Delsarte–Yudin and Cohn–Woo three-point bounds for 43 particles on the sphere S⁷ with the inverse-cube repulsion 1/r³

N = 43 classical particles lie on the unit sphere in ℝ⁸, and r is the chord between two. The energy E sums 1/r³ over all 903 pairs, and E₀ is its minimum.

Bounds are rounded outwards (lower ones down, upper ones up). The percentages that pairs and triples leave or close come from the printed bounds.

With t = x·y = 1 − r²/2, a pair has f(t) = 1/(2 − 2t)^(3/2). The zonal polynomials of S⁷ are P₁ = t, P₂ = (8t² − 1)/7, P₃ = (10t³ − 3t)/7, P₄ = (40t⁴ − 20t² + 1)/21, … By the addition theorem, each structure factor S_k = 1 + (2/43) Σ_pairs P_k(t) is a sum of squares. For h = Σ c_k P_k,
E = 924.5 c₀ − 21.5 h(1) + Σ_pairs (f − h) + 21.5 Σ_(k≥1) c_k S_k,
so E₀ ≥ 924.5 c₀ − 21.5 h(1) if h ≤ f and c₁, c₂, … ≥ 0.

Where should h touch f? The uniform moments are ⟨t^j⟩ = 0, 1/8, 0, 3/80, … If S₁ to S_m vanished, a particle's 42 partners would have Σ t^j = 43⟨t^j⟩ − 1 = −1, 35/8, −1, 49/80, … up to j = m. Rule m, the Gauss or Radau quadrature for these sums, puts w partners at each root t of a polynomial. As f's derivatives are nonnegative, its Hermite interpolant there is an h ≤ f. Each has c_k ≥ 0, and proves E₀ ≥ 21.5 Σ w f. The last column is the rule's own 1 + Σ w P_(m+1)(t), which no real configuration can make negative. All entries are calculated from the unrounded t and w.
m | polynomial | t (w) | f(t) | lower bound | S_(m+1)
1 | 42t + 1 | −0.024 (42) | 0.3413 | 308.1 | −5.0
2 | (t + 1)(328t − 27) | −1 (4.12), 0.082 (37.88) | 0.1250, 0.4022 | 338.6 | −4.4
3 | 272t² + 56t − 27 | −0.434 (15.99), 0.229 (26.01) | 0.2058, 0.5217 | 362.54 | 0.053
At m = 4 the rule needs w = −0.058 at t = −1. Rule 3 has S₅ = 2.1, S₆ = 1.6, S₇ = 0.33, S₈ = 0.77, S₉ = 1.3, and nothing negative up to k = 16, so by duality those degrees add nothing.

For an explicit h of degree 3, round the nodes to −0.45, −0.45, 0.25, 0.25 (doubled where h is tangent). Calculated unrounded and shown to 5 decimals, f's divided differences are
order 0: 0.20249, 0.20249, 0.54433, 0.54433
order 1: 0.20947, 0.48834, 1.08866
order 2: 0.39839, 0.8576
order 3: 0.65601
h = 0.20249 + 0.20947(t + 0.45) + 0.39839(t + 0.45)² + 0.65601(t + 0.45)²(t − 0.25)
= 0.34422 + 0.55326t + 0.8248t² + 0.65601t³
= 0.44732 + 0.75007 P₁ + 0.7217 P₂ + 0.45921 P₃.
Here f − h = (t + 0.45)²(t − 0.25)² f⁽⁴⁾(ξ)/24 ≥ 0, h(1) = 2.3783 and E₀ ≥ 362.4.

Could real particles follow rule 3? Call its shells A, B. The polynomials ℓ_a = Σ ℓ_ak P_k that are 1 on shell a and 0 on the others are 0.3447 − 1.5085 P₁, 0.6553 + 1.5085 P₁. Sums of their products would be uniform averages, so a pair in shell c, at t, would carry 43 Σ ℓ_ak ℓ_bk P_k(t)/n_k − ℓ_a(1)δ_bc − ℓ_b(1)δ_ac triangles with the other sides a and b, where n_k = 1, 8 counts harmonics. The table uses the unrounded t and ℓ.
ab on c | Gram determinant | count
AA on A | 0.27 | 2.124
AB on A | 0.657 | 12.863
BB on A | 0.661 | 13.151
AA on B | 0.657 | 7.905
AB on B | 0.661 | 8.082
BB on B | 0.867 | 16.932
The counts aren't all integers. About one particle, each of its B partners would see others at azimuthal cosines −0.513 (×8.082), 0.186 (×16.932), so (from the unrounded values) their structure factors on S⁶ would start 0, 0, 0.02, 0.71, 2.1, 1.08.

For three distinct particles x, y, z let u = x·y, v = x·z, p = y·z − uv and q = (1 − u²)(1 − v²). The zonal polynomials of the azimuths about x become Q₀ = 1, Q₁ = p, Q₂ = (7p² − q)/6, Q₃ = (3p³ − pq)/2, Q₄ = (33p⁴ − 18p²q + q²)/16, Q₅ = (143p⁵ − 110p³q + 15pq²)/48, … Averaged over triples, M_k[i, j] = 41⟨u^i v^j Q_k⟩ + ⟨u^(i+j) (1 − u²)^k⟩ is positive semidefinite, by the same addition theorem, and the Gram determinant requires q ≥ p². A semidefinite program adds this up to total degree D, and interval arithmetic verifies its bound.
D | moments | nearest shells t (w) with w > 0.06, uncertified | lower bound | seconds
6 | 22 | −0.43 (16), 0.23 (26) | no gain | 0.2
8 | 40 | −0.43 (16), 0.23 (26) | no gain | 0.4
10 | 66 | −0.43 (16), 0.23 (26) | no gain | 0.7
12 | 101 | −0.43 (16), 0.23 (26) | no gain | 2.0

The best of 1000 numerical descents has, numerically, 7 kinds of site, with t from −0.56 to 0.347. Its verified energy gives 362.54 ≤ E₀ ≤ 364.13. Random positions average 467.2, so the correlation energy (the amount that the upper bound saves) is 103.1. Pairs alone leave 1.5% of the correlation energy. Triples close 0% of that at D = 6, 0% at D = 8, 0% at D = 10 and 0% at D = 12, leaving 1.5%.